Proving the ground-state spin of a square-planar d⁵ complex as the hopping varies

The cluster has seven orbitals and nine electrons, with model parameters in eV:
- ion A: orbitals xz, yz, xy, z² and x²−y² at ε = −10, with x²−y² raised by 1.5; U = 3, J = 0.5
- ligand L: orbitals z² and x²−y² at ε = 0; no interaction
Each atom has Σ εᵢnᵢ + U Σ nᵢ↑nᵢ↓, plus Kanamori's (U − 5J/2)nᵢnⱼ − 2J Sᵢ·Sⱼ + J(c†ᵢ↑c†ᵢ↓cⱼ↓cⱼ↑ + h.c.) for each pair of its orbitals. The hopping −t Σσ (c†ᵢσ cⱼσ + h.c.) has t = 1.5 for A(z²)–L(z²); t = 2.55 for A(x²−y²)–L(x²−y²). Ligand orbitals are named after the d orbitals whose symmetry they share.

Let H(λ) be this Hamiltonian with every hopping multiplied by λ. E(S) is the finite model's lowest energy with nine electrons and total spin S. Which spin is lowest at each point of 0.2 ≤ λ ≤ 1.6?

Lower bounds are rounded down, intervals where the spin is proved are rounded inwards, and those that contain a crossing outwards. Percentages come from the printed intervals.

Values on a grid prove nothing in between, but each E is a minimum of functions linear in λ, and so is concave. It therefore lies above the chord through any two lower bounds, between their points, and below the straight line ⟨H(λ)⟩ of any one trial state, whose slope is that state's hopping energy per unit λ. The lower bounds below come from verified Cholesky factorizations (the numbers of multiplets are 490 for S = 1/2, 224 for S = 3/2 and 21 for S = 5/2; 0.5 s in all), and the lines from the lowest state at each point, rounded upwards.

λ | E(1/2) ≥ | line above E(1/2) | E(3/2) ≥ | line above E(3/2) | E(5/2) ≥ | line above E(5/2)
0.2 | −32.0582 | −31.2507 − 4.0368λ | −33.0368 | −32.2239 − 4.064λ | −33.6804 | −33.3427 − 1.6881λ
0.465 | −33.4909 | −30.5798 − 6.26λ | −34.2957 | −31.8577 − 5.2426λ | −34.2999 | −32.9879 − 2.8214λ
0.5 | −33.7123 | −30.517 − 6.3904λ | −34.4808 | −31.8145 − 5.3324λ | −34.4003 | −32.945 − 2.9103λ
1 | −37.1837 | −29.8796 − 7.3039λ | −37.3523 | −31.3316 − 6.0205λ | −36.0552 | −32.4819 − 3.5732λ
1.14 | −38.2149 | −29.7519 − 7.4235λ | −38.2019 | −31.2329 − 6.113λ | −36.5616 | −32.3921 − 3.6573λ
1.6 | −41.6930 | −29.4208 − 7.67λ | −41.0622 | −30.9814 − 6.3004λ | −38.2865 | −32.173 − 3.8208λ

The lines above E(3/2) from λ = 0.5 and 1 meet at λ ≈ 0.70179, at a height of −35.5567. The nearest rival chord, under E(1/2), is at −35.1133 there and clears both ends too, so S = 3/2 on that whole interval. Between λ = 0.2 and 0.465, the chord under E(3/2) minus the line −33.3427 − 1.6881λ above E(5/2) goes from 0.64352 to −0.1680335, which gives S = 5/2 from 0.2 up to 0.410. Between λ = 1 and 0.5, the chord under E(5/2) minus the line −31.3316 − 6.0205λ above E(3/2) goes from 1.2969 to −0.05845, which gives S = 3/2 from 1 down to 0.522. Between λ = 1.14 and 1, the chord under E(3/2) minus the line −29.7519 − 7.4235λ above E(1/2) goes from 0.01279 to −0.1769, which gives S = 1/2 from 1.14 down to 1.13057. The points were chosen one at a time, each near the middle of a long stretch that was still open. Using every interval's chords and the lines from its two ends, they decide this much:

point added | proved | share of the range left open
0.2 and 1.6 | S = 5/2 on (0.2, 0.35); S = 1/2 on (1.28, 1.6) | 66%
1 | S = 5/2 on (0.2, 0.37); S = 3/2 on (0.58, 1.11); S = 1/2 on (1.16, 1.6) | 19%
0.5 | S = 5/2 on (0.2, 0.457); S = 3/2 on (0.473, 1.112); S = 1/2 on (1.151, 1.6) | 3.9%
1.14 | S = 5/2 on (0.2, 0.457); S = 3/2 on (0.473, 1.129); S = 1/2 on (1.131, 1.6) | 1.3%
0.465 | S = 5/2 on (0.2, 0.46668); S = 3/2 on (0.46685, 1.12947); S = 1/2 on (1.13057, 1.6) | 0.091%

The sextet and the quartet cross somewhere in 0.46668 ≤ λ ≤ 0.46685. At λ = 0.465 their lines' slopes are −2.8214 and −5.2426, so raising λ favours the quartet. The quartet and the doublet cross somewhere in 1.12947 ≤ λ ≤ 1.13057. At λ = 1.14 their lines' slopes are −6.113 and −7.4235, so raising λ favours the doublet.